A one-dimensional cluster A₂BC with contact forces

The real line holds two bosons A of mass 9, one particle B of mass 4 and a fixed centre C. H = Σpᵢ²/2mᵢ + Σgᵢⱼδ(xᵢ − xⱼ) over six pairs (ħ = 1), where g(AA) = −3, g(AB) = −4, g(AC) = −1 and g(BC) = 2. Is A₂BC stable, and where is the bottom E of its spectrum?

Decimal bounds, including those on the margin of stability, are rounded outwards (lower ones down, upper ones up). Percentages come from the printed bounds.

A pair of reduced mass μ has the cusp exp(−κ|x|), with κ = −μg: κ(AA) = 3 × 9/2 = 27/2, κ(AB) = 4 × 36/13 = 144/13, κ(AC) = 1 × 9 = 9 and κ(BC) = −2 × 4 = −8. So A₂ is bound at −½ × 27/2 × 3 = −81/4, AB is bound at −½ × 144/13 × 4 = −288/13 and AC is bound at −½ × 9 × 1 = −9/2.

Share each particle's kinetic energy equally among its attractive pairs (three for A, two for B), which then have reduced masses μ(AA) = 27/2, μ(AB) = 216/35 and μ(AC) = 27. Dropping the BC repulsion leaves E ≥ −Σμg²/2 = −26109/140 ≥ −186.4929.

Barta: E is at least the least Hψ/ψ of any positive ψ. The product ψ of the six cusps cancels every δ, and decays in each gap at the rate a = Σκ of the pairs spanning it. With vᵢ = −∂ᵢ ln ψ/mᵢ, the six orderings up to reflection have
ordering | a | v | Hψ/ψ = −Σ½mv² | probability
AABC | 873/26, 522/13, 10 | −97/26, −19/26, 98/13, 0 | −84681/1352 − 3249/1352 − 19208/169 = −120797/676 | 0.1166
AACB | 873/26, 522/13, 184/13 | −97/26, −19/26, 0, 46/13 | −84681/1352 − 3249/1352 − 4232/169 = −60893/676 | 0.0824
ABAC | 873/26, 665/26, 10 | −97/26, 2, 45/26, 0 | −84681/1352 − 8 − 18225/1352 = −56861/676 | 0.1830
ABCA | 873/26, 665/26, 873/26 | −97/26, 2, 0, 97/26 | −84681/1352 − 8 − 84681/1352 = −90089/676 | 0.0545
ACAB | 873/26, 665/26, 184/13 | −97/26, 0, 33/26, 46/13 | −84681/1352 − 9801/1352 − 4232/169 = −64169/676 | 0.1293
BAAC | 184/13, 665/26, 10 | −46/13, −33/26, 45/26, 0 | −4232/169 − 9801/1352 − 18225/1352 = −30941/676 | 0.4342
The least value, in AABC, proves E ≥ −120797/676 ≥ −178.6938. The probabilities go as 1/Πa, and averaging with their unrounded values gives E ≤ −83.0606.

The v need not be a gradient. Squaring ∂ᵢ + mᵢvᵢ proves E ≥ −max Σ½mv² whenever the separation speeds of two neighbours, before and after their exchange, add up to at least −2g: 6 for AA, 8 for AB, 2 for AC and −4 for BC. The centre C keeps v = 0. The optimum rounds to this, with v reversed and negated in mirror images.
ordering | v | Σ½mv²
AABC | −2.81, 0.19, 5.5, 0 | 96.1949
AACB | −4.32, −1.32, 0, 1.5 | 96.3216
ABAC | −4.26, −1.02, 1.67, 0 | 96.29505
ABCA | −2.47, 2, 0, 3.67 | 96.0641
ACAB | −3.61, 0, 0.68, 4.21 | 96.17345
BAAC | −6.15, −1.39, 1.61, 0 | 96.0039
In AABC, for instance, AA has 2 × 3 = 6, AB has 5.31 + 2.69 = 8 with ABAC and BC has −5.5 + 1.5 = −4 with AACB. Hence E ≥ −96.3216.

For an upper bound, let the rate in a gap depend freely on the two groups that it separates: a = 31.3 for A–ABC, 19.2 for B–A₂C, 13.2 for C–A₂B, 35.8 for A₂–BC and 29.6 for AB–AC.
ordering | probability | v | Σ½mv² | contacts Σga
AABC | 0.1610 | −313/90, −0.5, 5.65, 0 | 119.4 | −93.9 − 143.2 + 26.4 = −210.7
AACB | 0.1107 | −313/90, −0.5, 0, 4.8 | 101.6 | −93.9 − 35.8 + 38.4 = −91.3
ABAC | 0.1948 | −313/90, 0.425, 82/45, 0 | 69.73 | −125.2 − 118.4 − 13.2 = −256.8
ABCA | 0.0821 | −313/90, 0.425, 0, 313/90 | 109.2 | −125.2 + 59.2 − 31.3 = −97.3
ACAB | 0.1339 | −313/90, 0, 52/45, 4.8 | 106.5 | −31.3 − 29.6 − 76.8 = −137.7
BAAC | 0.3175 | −4.8, −52/45, 82/45, 0 | 67.03 | −76.8 − 88.8 − 13.2 = −178.8
The unrounded entries give E ≤ −88.6728, and sums of 3, 8 and 24 such functions, with identical particles told apart and then symmetrized, give −89.4929, −90.1458 and −90.2533 (1.4 s).

Against E ≤ −90.2533, relative gaps are 107% for shared kinetic energy, 98% for Barta and 6.5% for the unrounded v, whose bound is −96.1555 (20 ms). Dropping the BC repulsion lowers that to −109.506. Uncertified, the optimum's multipliers (and the trial state) give probability 0.230 (0.281) to BAAC, 0.148 (0.186) to ABAC and 0.265 (0.173) to AABC, the trial state's three likeliest orderings, while ⟨δ⟩ is 18.11 (17.97) for AA, 14.66 (14.46) for AB, 12.97 (11.48) for AC and 2.61 (6.06) for BC.

The same bound on the fragments gives thresholds of at least −87.0615 for C + A₂B, at least −38.6174 for B + A₂C, −693/26 for AB + AC, at least −24.4800 for A + ABC and −81/4 for A₂ + BC. So A₂BC is stable, by at least 3.1918, or about 3.5% of |E|.